Weighted clusters for the spin-1 bilinear-biquadratic model on the anisotropic kagome lattice, J = (0.2, 1), b = −1

Spins 1 sit on the infinite anisotropic kagome lattice. Its 2D cell has three sites (A, B1, B2), and B1(0,1) is B1 shifted by (0,1) cells. Each cell's six bonds form two symmetry classes:
class 1, J₁ = 0.2: A–B1, A–B1(0,1), A–B2, A–B2(−1,1) (making a connected net)
class 2, J₂ = 1: B1–B2, B1–B2(−1,0) (making chains)
H = Σ J [Sᵢ·Sⱼ + b (Sᵢ·Sⱼ)²] counts each bond once, with b = −1 and ħ = 1. Bound the ground-state energy per site, e.

Bounds are rounded outwards (lower ones down, upper ones up). Unless stated otherwise, gaps and percentages come from the printed numbers.

Let c₁, c₂ be the means of ⟨S·S⟩ over each class and q₁, q₂ those of ⟨(S·S)²⟩ over each class. Then e = (4/15)c₁ + (2/3)c₂ − (4/15)q₁ − (2/3)q₂. One bond has S·S = −2, −1, 1 at total spin 0, 1, 2, with levels −1.2, −0.4, 0 in class 1; −6, −2, 0 in class 2. Term by term, e ≥ −(4/3) × 1.2 − (2/3) × 6 = −5.6000.

Any state bounds e from above. These repeat a unit along the given cell vectors, perhaps with commuting or disjoint gates on top, so that interval arithmetic can evaluate them on the infinite lattice.
optimized unit | repeated by | e ≤
three unentangled spins | (1,0) (0,1) | −2.4066
one 10-site and five 1-site clusters | (2,−3) (1,1) | −2.9856
one 10-site and five 1-site clusters joined by five 3-site gates | (2,1) (1,−2) | −3.0347

For Anderson's cluster bound, spread one cell's total couplings, 0.8 for c₁, 2 for c₂, −0.8 for q₁ and −2 for q₂, over the matching terms in a cluster, to make an operator W. Averaged over its symmetry copies, ⟨W⟩ = 3e in the ground state, so e ≥ λ/3 for its lowest eigenvalue λ. The weights can be tuned, and other terms added with weights that cancel over equivalent places, since neither changes that average. These are six of 46 clusters tried with tuned weights, each the best trade-off of bound and simplicity in its size range, except V, picked as a weaker contrast:
I, a class-1 bond with two of its five neighbours: A, B1, B2, B2(−1,0)
II, B1 with its four neighbours: B1, A, A(0,−1), B2, B2(−1,0)
III, B1 with its four neighbours and two further sites: B1, A, A(0,−1), B2, B2(−1,0), B1(1,0), B1(−1,0)
IV, a class-1 bond with its five neighbours and one further site: A, B1, B2, B2(−1,1), B1(0,1), B2(−1,0), A(0,−1), B1(−1,0)
V, a hexagon with two of its six neighbours: A, B2, B1(1,0), A(1,0), B2(0,1), B1(0,1), A(0,1), A(1,−1)
VI, B1 with its four neighbours and four further sites: B1, A, A(0,−1), B2, B2(−1,0), A(−1,0), A(1,−1), B1(1,0), B1(−1,0)

The table has certified lower bounds on e, with the number of free weights in brackets. The gap is from a row's best bound to the best trial state's energy, relative to 1.7903, that state's depth below the infinite-temperature energy −56/45.
cluster | sites | bonds by class | equal weights | tuned weights | added pair terms | added four-site terms | gap | seconds
I | 4 | 2+2 | −3.6216 | −3.3244 (4) | none free | none free | 16% | <0.1
II | 5 | 4+2 | −3.4565 | −3.2923 (2) | none free | none free | 14% | <0.1
III | 7 | 4+4 | −3.4024 | −3.1999 (4) | −3.1836 (8) | −3.1814 (14) | 8.2% | 0.4
IV | 8 | 6+4 | −3.7078 | −3.2921 (16) | −3.2878 (28) | −3.2874 (49) | 14% | 15
V | 8 | 8+2 | −4.3841 | −4.3639 (2) | none free | none free | 74% | 0.5
VI | 9 | 8+4 | −3.3056 | −3.1665 (8) | −3.1602 (18) | not run | 7.0% | 4
On VI, tuned weights close 51% of the gap from −3.3056 and added pair terms 2.3%. The 7 sites of III beat the 8 of V by 1.1825.

Number the sites of VI from 1 to 9. Each row's terms share its weight evenly.
for | terms | equal weight | mean in a ground state of that W | tuned weight
c₁ | 1–2, 1–3 | 0.2 | −0.572 | 0.29
c₁ | 2–4, 3–5 | 0.2 | 0.157 | 0.33
c₁ | 4–7, 5–6 | 0.2 | 0.158 | −0.09
c₁ | 6–9, 7–8 | 0.2 | −0.372 | 0.27
c₂ | 1–4, 1–5 | 1 | −0.992 | 1.33
c₂ | 4–8, 5–9 | 1 | −1.620 | 0.67
q₁ | 1–2, 1–3 | −0.2 | 2.163 | −0.16
q₁ | 2–4, 3–5 | −0.2 | 1.470 | −0.2
q₁ | 4–7, 5–6 | −0.2 | 1.460 | −0.65
q₁ | 6–9, 7–8 | −0.2 | 1.958 | 0.21
q₂ | 1–4, 1–5 | −1 | 2.414 | −1.35
q₂ | 4–8, 5–9 | −1 | 3.355 | −0.65
Equal weights let q₂ be 2.414 on 1–4 but 3.355 on the equivalent 4–8. Tuning gives these two terms the weights −0.68 and −0.33, and both means become 2.785 in a mixture of the tuned W's lowest states. For total Sᶻ = 0, 1, 2, 3, 4, W's lowest levels are −9.4995, −9.4995, −9.4989, −9.4989, −9.4909, and no other sector goes below the least of them. With these rounded weights, interval Cholesky factorization proves W ≥ −9.4995, so e ≥ −3.1665.

That optimum still tells apart operators that the lattice makes equivalent. Added terms equalize the sets (a), (b) and (c) in turn, each the best of up to four tried, using five of the ten further free weights.
set | added terms | mean just before its turn | weight
(a) | (S·S)² on 2–9, 3–8 | 1.757 | 0.07
(a) | (S·S)² on 4–6, 5–7 | 1.499 | −0.07
(b) | (S·S)² on 1–6, 1–7 | 1.487 | −0.04
(b) | (S·S)² on 2–5, 3–4 | 1.492 | −0.09
(b) | (S·S)² on 2–8, 3–9 | 1.596 | 0.13
(c) | S·S on 1–6, 1–7 | 0.070 | −0.03
(c) | S·S on 2–5, 3–4 | 0.038 | −0.05
(c) | S·S on 2–8, 3–9 | 0.126 | 0.08
The twelve earlier weights are now 0.26, 0.25, 0.07, 0.22, 1.44, 0.56, −0.26, −0.3, −0.35, 0.11, −1.27, −0.73. With this rounding, W ≥ −9.4833, so e ≥ −3.1611, a gain of 0.0054. With unrounded weights, the three steps bring 60.8%, 20.6% and 18.6% of the gain. The table's −3.1602 comes from a separate certificate, with all 18 free weights tuned to seven decimals.

The best lower bound is the table's entry for VI with added pair terms, whose certificate isn't printed. So −3.1602 ≤ e ≤ −3.0347, which is 0.6281 to 0.7536 below the unentangled state's −2.4066. Diagonalizing 12 sites with periods (2,−2) (1,1) gives an uncertified −3.1238.
uncertified mean | optimum of cluster VI | best trial state | difference × coefficient in e
c₁ | −0.0848 | −0.0503 | 0.0092
c₂ | −1.2893 | −1.2240 | 0.0435
q₁ | 1.5928 | 1.5626 | 0.0081
q₂ | 2.7799 | 2.6831 | 0.0645
The last column adds up to 0.1253, which differs from cluster VI's gap of 0.1255 owing to rounding.

Retuning cluster III, without added terms, at other values of b gives these bounds, beside its uncertified means:
b | e ≥ | c₁ | c₂ | q₁ | q₂
−1.75 | −4.9588 | −0.17 | −1.18 | 1.83 | 2.81
−1.5 | −4.3698 | −0.17 | −1.20 | 1.81 | 2.80
−1.25 | −3.7831 | −0.16 | −1.22 | 1.79 | 2.80
−0.75 | −2.6225 | −0.14 | −1.30 | 1.69 | 2.77
−0.5 | −2.0543 | −0.12 | −1.35 | 1.62 | 2.72
0 | −0.9814 | −0.19 | −1.40 | 1.34 | 2.41
Used as a trial state at another b, the original ground state has energy e + ((4/15)q₁ + (2/3)q₂)(b + 1), which can't be below that row's bound. Since e ≤ −3.0347, b = 0 gives (4/15)q₁ + (2/3)q₂ ≥ (−0.9814 + 3.0347)/1 ≥ 2.053 and b = −1.75 gives (4/15)q₁ + (2/3)q₂ ≤ (−4.9588 + 3.0347)/(−0.75) ≤ 2.566.